Glauber dynamics of a lattice gas on the checkerboard lattice

Every site of the checkerboard lattice (each site has 4 axial bonds and 2 diagonal bonds) has a particle (●) or none (○). A configuration's weight has a factor 2 per axial bond with both ends occupied, 3/2 per diagonal bond with both ends occupied and 1/5 per particle. At rate 1 each site is redrawn given the rest. Bound the generator's least nonzero decay rate Δ, for all large periodic systems whose sides are multiples of 6 cells.

All bounds and ranges are rounded outwards (lower limits down, upper ones up). The percentage width comes from the printed bounds.

Dobrushin's bound. A one-site difference between two coupled copies heals at rate 1. It spreads to a neighbour no faster than its influence, the total variation by which it changes that neighbour's law. So Δ ≥ 1 − Σ influence. Throughout, outside neighbours are treated as independent, even if shared or adjacent, which only adds cases. A site's law, as one neighbour (the partner) changes, with one row for each value of its odds:
other neighbours | odds ●:○ without the partner | P(●) if the partner is ●, ○ | influence
axial bond (largest only):
axial ●●●, diagonal ○○ | 8:5 | 16/21, 8/13 | 40/273
axial ●●○, diagonal ●○ | 6:5 | 12/17, 6/11 | 30/187
axial ●●○, diagonal ○○ | 4:5 | 8/13, 4/9 | 20/117
axial ●○○, diagonal ●● | 9:10 | 9/14, 9/19 | 45/266
axial ●○○, diagonal ●○ | 3:5 | 6/11, 3/8 | 15/88
axial ●○○, diagonal ○○ | 2:5 | 4/9, 2/7 | 10/63
axial ○○○, diagonal ●● | 9:20 | 9/19, 9/29 | 90/551
axial ○○○, diagonal ●○ | 3:10 | 3/8, 3/13 | 15/104
diagonal bond (largest only):
axial ●●●●, diagonal ○ | 16:5 | 24/29, 16/21 | 40/609
axial ●●●○, diagonal ● | 12:5 | 18/23, 12/17 | 30/391
axial ●●●○, diagonal ○ | 8:5 | 12/17, 8/13 | 20/221
axial ●●○○, diagonal ● | 6:5 | 9/14, 6/11 | 15/154
axial ●●○○, diagonal ○ | 4:5 | 6/11, 4/9 | 10/99
axial ●○○○, diagonal ● | 3:5 | 9/19, 3/8 | 15/152
axial ●○○○, diagonal ○ | 2:5 | 3/8, 2/7 | 5/56
axial ○○○○, diagonal ● | 3:10 | 9/29, 3/13 | 30/377
Here 1 − (4·20/117 + 2·10/99) gives Δ ≥ 49/429.

Pairs. Minus the generator is a sum H of projectors hₓ = 1 − (conditional average over site x), which commute unless adjacent, so H² ≥ H + Σ{h,h′} over bonds. Also {h,h′} ≥ −c(h + h′), with c the two sites' maximal correlation given the rest. The largest distinct values:
bond | their odds without each other | joint weights | c²
axial | 4:5, 4:5 | [[32,20], [20,25]] | 400²/(52·45·52·45) = 400/13689
diagonal | 4:5, 4:5 | [[24,20], [20,25]] | 200²/(44·45·44·45) = 100/9801
So the largest c on each bond equals the largest influence, and this gains nothing on Dobrushin.

The coefficient of h may depend on the other sites, which h leaves alone. An exact check shows {h,h′} + ah + a′h′ ≥ 0 with these a, listed by the site's odds without its partner, for partner ●, ○:
diagonal bond: 24:5 → 0.058, 0.038; 16:5 → 0.076, 0.051; 12:5 → 0.089, 0.06; 8:5 → 0.105, 0.073; 6:5 → 0.113, 0.08; 4:5 → 0.113, 0.091; 3:5 → 0.115, 0.088; 3:10 → 0.099, 0.073; 2:5 → 0.107, 0.082; 1:5 → 0.082, 0.06
axial bond: 18:5 → 0.178, 0.061; 12:5 → 0.178, 0.085; 8:5 → 0.181, 0.114; 9:5 → 0.196, 0.099; 9:10 → 0.201, 0.137; 9:20 → 0.186, 0.157; 6:5 → 0.192, 0.127; 4:5 → 0.189, 0.153; 3:5 → 0.19, 0.157; 3:10 → 0.162, 0.168; 2:5 → 0.17, 0.176; 1:5 → 0.134, 0.177
Over its bonds, a site's a add up, for example, to 0.06 + 0.105 + 0.085 + 3·0.192 = 0.826 amid axial ●●●○, diagonal ●○; 2·0.113 + 2·0.099 + 2·0.201 = 0.826 amid axial ●●○○, diagonal ●●; 0.08 + 0.113 + 2·0.127 + 2·0.19 = 0.827 amid axial ●●○○, diagonal ●○; 2·0.115 + 3·0.137 + 0.186 = 0.827 amid axial ●○○○, diagonal ●●; 0.088 + 0.107 + 3·0.157 + 0.162 = 0.828 amid axial ●○○○, diagonal ●○; 2·0.073 + 0.114 + 3·0.189 = 0.827 amid axial ●●●○, diagonal ○○; 2·0.091 + 2·0.153 + 2·0.17 = 0.828 amid axial ●●○○, diagonal ○○. The largest possible sum is 0.828, so Δ ≥ 0.172.

Clusters. A semidefinite program shares the products in H² among the bonds and the connected sets of k sites, so that each set's Σb{h,h′} + Σah is ≥ 0 for every boundary. Then Δ ≥ 1 − Σa, summed over the sets that contain a site.
k | shapes | boundary cases | Δ ≥ (each a constant) | Δ ≥ (each a depends on the neighbours) | unknowns in the latter | seconds
2 | 2 | 133 | 0.114 | 0.176 | 44 | 0.09
3 | 4 | 2394 | 0.131 | 0.197 | 274 | 6
Without the positive products of non-neighbours, k = 3 gives 0.195.

Upper bound. Δ ≤ ⟨H²⟩/⟨H⟩ for any test function. Take Σεₓuₓ, with u = 1, 0 on ●, ○ and ε of one sign. With dₓ = hₓuₓ, the ratio is 1 + 2Σ_bonds Re(ε*ε′)⟨dd′⟩/Σ_sites |ε|²⟨d²⟩. Each average lies between its extremes over all boundary conditions of a surrounding patch:
patch | ⟨d²⟩ | ⟨dd′⟩ axial | ⟨dd′⟩ diagonal | Δ ≤
10 sites (0.03 s) | 0.164 to 0.215 | −0.0335 to −0.0209 | −0.0197 to −0.0115 | 0.505
14 sites (0.06 s) | 0.169 to 0.214 | −0.0323 to −0.0224 | −0.0188 to −0.0126 | 0.464
20 sites (0.7 s) | 0.176 to 0.211 | −0.0319 to −0.024 | −0.0185 to −0.0134 | 0.419
Per cell, the last is 1 + (−8·0.024 − 4·0.0134)/(2·0.211). So 0.197 ≤ Δ ≤ 0.419, a width of 53% of the upper bound.